A four-state model of the occupation of 6σ in triplet SbH, bounded by hand

SbH has a bond of 1.72 Å, with z pointing from Sb to H. Take the Coulomb Hamiltonian Ĥ of 6 electrons (18 more are frozen) in 9 orbitals: 4σ² 5σ² 3π² of Hartree–Fock (ROHF) in def2-TZVP (whose core potential replaces a further 28 electrons, not counted in the labels), and the 5 virtual combinations with the largest summed exchange integrals with them. A is the occupation of 6σ, the number of electrons in that orbital.

Keep only the ROHF determinant Φ and the normalized parts 4σ → 2δ of ĤΦ, 5σ² → 6σ² of ĤΦ and 4σ 5σ → 3π 4π of ĤΦ. In that order, rounding defines a finite model. With rows separated by semicolons, the energy above Φ's, in 0.01 Eh, is
H = [0, 10, 11, 7; 10, 116, 0, 4; 11, 0, 149, 0; 7, 4, 0, 135],
and A = 0.1B, with
B = [0, 0, 0, 0; 0, 0, 0, 0; 0, 0, 20, 0; 0, 0, 0, 0].
Enclose ⟨B⟩ in the lowest eigenvector ψ of H, whose eigenvalue is E₀. Bounds are rounded outwards.

The bounds on s² and 2sΔ, and the second proof's energy U, are rounded up before they are used. Widths and the percentage come from the printed numbers.

Without its first row and column, H has Gershgorin discs that start at 116 − 4 = 112, 149 and 135 − 4 = 131. By interlacing, its second eigenvalue is at least β = 112. The discs of B give 0 ≤ B ≤ 20. A trial vector with mean energy U and variance σ² is within an angle of ψ whose sine s obeys s² ≤ σ²/(σ² + (β − U)²). If B has mean b and variance Δ² in it, splitting ψ along and across it gives b − 2sΔ − s²(b − 0) ≤ ⟨B⟩ ≤ b + 2sΔ + s²(20 − b).

Φ itself has U = b = 0, σ² = 10² + 11² + 7² = 270 and Δ² = 0. So s² ≤ 270/(270 + 112²) ≈ 0.0211, 2sΔ ≤ 0, and ⟨B⟩ lies in [0.00, 0.43].

First-order perturbation theory gives (1, −10/116, −11/149, −7/135), and 20 times that rounds to v = (20, −2, −1, −1). Then v·v = 406, Hv = (−38, −36, 71, −3) and Bv = (0, 0, −20, 0), so U = −756/406 ≈ −1.8621, σ² = 7790/406 − U² ≈ 15.720, b = 20/406 ≈ 0.049 and Δ² = 400/406 − b² ≈ 0.9828. So s² ≤ 15.720/(15.720 + 113.862²) ≈ 0.00122, 2sΔ ≤ 0.0693, and ⟨B⟩ lies in [−0.03, 0.15].

Correcting each entry but the first by its residual over H_ii − U gives (20, −2 + 39.7/117.9, −1 − 69.1/150.9, −1 + 4.9/136.9), and 5 times that rounds to v = (100, −8, −7, −5). Then v·v = 10138, Hv = (−192, 52, 57, −7) and Bv = (0, 0, −140, 0), so U = −19980/10138 ≈ −1.970803, σ² = 42866/10138 − U² ≈ 0.34419, b = 980/10138 ≈ 0.097 and Δ² = 19600/10138 − b² ≈ 1.924. So s² ≤ 0.34419/(0.34419 + 113.971²) ≈ 2.65×10⁻⁵, 2sΔ ≤ 0.0143, and ⟨B⟩ lies in [0.082, 0.112].

A second proof needs no gap. If H + λB − L is positive, its mean in ψ gives λ⟨B⟩ ≥ L − E₀ ≥ L − U, with U = −1.9708 from the last v. Each L is just under the lowest eigenvalue of H + λB, found numerically, at the best of 12 round λ of each sign. For λ = 0.5 and L = −1.9243 that matrix is [1.9243, 10, 11, 7; 10, 117.9243, 0, 4; 11, 0, 160.9243, 0; 7, 4, 0, 136.9243]. Eliminating from the last row up, exactly but shown rounded, leaves [1.56644, 9.79551, 11; 9.79551, 117.80745, 0; 11, 0, 160.9243], then [0.81453, 9.79551; 9.79551, 117.80745], and finally 0.81453 − 9.79551²/117.80745 ≈ 5×10⁻⁵. All pivots are positive, so ⟨B⟩ ≥ (−1.9243 + 1.9708)/0.5 = 0.093.

For λ = −0.5 and L = −2.0294 that matrix is [2.0294, 10, 11, 7; 10, 118.0294, 0, 4; 11, 0, 141.0294, 0; 7, 4, 0, 137.0294]. Eliminating from the last row up, exactly but shown rounded, leaves [1.67181, 9.79566, 11; 9.79566, 117.91264, 0; 11, 0, 141.0294], then [0.81384, 9.79566; 9.79566, 117.91264], and finally 0.81384 − 9.79566²/117.91264 ≈ 5×10⁻⁵. All pivots are positive, so ⟨B⟩ ≤ (−2.0294 + 1.9708)/(−0.5) = 0.1172.

The second proof's interval is 1.2 times narrower than the first proof's best. Together they put ⟨B⟩ in [0.093, 0.112], and this model's ⟨A⟩ in [0.0093, 0.0112]. Diagonalization (uncertified) gives E₀ = −1.9734, a second eigenvalue of 115.8 against β = 112, and ⟨B⟩ = 0.105, of whose size the width is 18%. With all ³A₂ states of these orbitals, ⟨A⟩ would be 0.02; the bounds cover neither the truncation nor the rounding.